A Schur complement for the spin-3/2 XXZ model on a star with three arms

The bonds ⟨ij⟩ are 1–2, 1–3, 1–4. H = Σ J [SᵢˣSⱼˣ + SᵢʸSⱼʸ + Δ SᵢᶻSⱼᶻ], in the sector whose total Sᶻ is N below its maximum. Enclose the lowest eigenvalue E₀ for
  (a) N = 2; J = 4; Δ = 2
  (b) N = 2; J = 4; Δ = 3
  (c) N = 2; J = 4; Δ = 1/2

Bounds, including intermediate ones, are rounded outwards (lower ones down, upper ones up). Percentages come from the rounded numbers as printed.

(a) Turn site 1 by π about z, which reverses the sign of the transverse terms (Marshall). Label each site by its number m of steps down from Sᶻ = 3/2, and write each coefficient as ψ times the root of the product of the binomial coefficients C(3, m). No off-diagonal element is positive, so by Perron–Frobenius some ground state is nonnegative and has every symmetry. Up to the site permutations (2 3 4) and (2 3), the amplitudes (with their weights) are ψ₁ on 2000 (3), ψ₂ on 1100 (27), ψ₃ on 0200 (9), ψ₄ on 0110 (27). The weight w counts the configurations that share an amplitude, times that product. H is symmetric for the squared norm Σ wψ², and ⟨H⟩ = Σ wψ(Hψ)/Σ wψ². On the amplitudes, H acts as
  (Hψ)₁ = −18ψ₁ − 36ψ₂
  (Hψ)₂ = −4ψ₁ + 14ψ₂ − 4ψ₃ − 12ψ₄
  (Hψ)₃ = −12ψ₂ + 30ψ₃
  (Hψ)₄ = −12ψ₂ + 30ψ₄

Single out ψ₁, which has the lowest diagonal entry. Call its index a, and write Hₐₖ for the coefficient of ψₖ in (Hψ)ₐ. The block Q of the other amplitudes has no positive off-diagonal element. So for any positive vector u, it exceeds the diagonal matrix of the ratios dₖ = (Qu)ₖ/uₖ by a sum of squares. Eliminating those amplitudes then proves H ≥ E, if E is below every dₖ and Σₖ HₐₖHₖₐ/(dₖ − E) ≤ Hₐₐ − E. With u = (1, …, 1) the ratios are −2, 18, 18, and E = −24.5 passes:
  144/(−2 + 24.5) ≤ 6.4000 ≤ −18 + 24.5 = 6.5.

With u = (2, 1, 1) the ratios are 6, 6, 6, and E = −23 passes:
  144/(6 + 23) ≤ 4.9656 ≤ −18 + 23 = 5.

For an upper bound, ψ = (30, 4, 1, 1) has Hψ = (−684, −80, −18, −18) and ⟨H⟩ = (−61560 − 8640 − 162 − 486)/(2700 + 432 + 9 + 27) = −246/11 ≤ −22.3636. Second-order perturbation theory, Hₐₐ − Σₖ HₐₖHₖₐ/(Hₖₖ − Hₐₐ), gives −18 − 9/2 = −22.5, within the bounds.

Hence −23 ≤ E₀ ≤ −22.3636, a gap of 15% of the trial energy's depth below the best unsymmetrized configuration (at −18). Numerically (uncertified) E₀ ≈ −22.3990, so the lower bound has 94% of the slack.

(b) Now
  (Hψ)₁ = −27ψ₁ − 36ψ₂
  (Hψ)₂ = −4ψ₁ + 21ψ₂ − 4ψ₃ − 12ψ₄
  (Hψ)₃ = −12ψ₂ + 45ψ₃
  (Hψ)₄ = −12ψ₂ + 45ψ₄

Single out ψ₁. With u = (1, …, 1) the ratios are 5, 33, 33, and E = −31.08 passes:
  144/(5 + 31.08) ≤ 3.9912 ≤ −27 + 31.08 = 4.08.

With u = (3, 1, 1) the ratios are 47/3, 9, 9, and E = −30.15 passes:
  144/(47/3 + 30.15) ≤ 3.1430 ≤ −27 + 30.15 = 3.15.

For an upper bound, ψ = (13, 1, 0, 0) has Hψ = (−387, −31, −12, −12) and ⟨H⟩ = (−15093 − 837)/(507 + 27) = −2655/89 ≤ −29.8314. Second-order perturbation theory gives −27 − 3 = −30, within the bounds.

Hence −30.15 ≤ E₀ ≤ −29.8314, a gap of 11% of the trial energy's depth below the best unsymmetrized configuration (at −27). Numerically E₀ ≈ −29.9744, so the lower bound has 55% of the slack.

(c) Now
  (Hψ)₁ = −(9/2)ψ₁ − 36ψ₂
  (Hψ)₂ = −4ψ₁ + (7/2)ψ₂ − 4ψ₃ − 12ψ₄
  (Hψ)₃ = −12ψ₂ + (15/2)ψ₃
  (Hψ)₄ = −12ψ₂ + (15/2)ψ₄

Single out ψ₁. With u = (1, …, 1) the ratios are −25/2, −9/2, −9/2, and E = −21.2 passes:
  144/(−25/2 + 21.2) ≤ 16.5518 ≤ −4.5 + 21.2 = 16.7.

With u = (2, 1, 1) the ratios are −9/2, −33/2, −33/2, and E = −16.51 passes:
  144/(−9/2 + 16.51) ≤ 11.9901 ≤ −4.5 + 16.51 = 12.01.

For an upper bound, ψ = (6, 2, 1, 1) has Hψ = (−99, −33, −33/2, −33/2) and ⟨H⟩ = (−1782 − 1782 − 297/2 − 891/2)/(108 + 108 + 9 + 27) = −33/2 = −16.5. Second-order perturbation theory gives −9/2 − 18 = −22.5, provably too low.

Hence −16.51 ≤ E₀ ≤ −16.5, a gap of 0.083% of the trial energy's depth below the best unsymmetrized configuration (at −9/2). Numerically E₀ ≈ −16.5000, so the lower bound has all of the slack.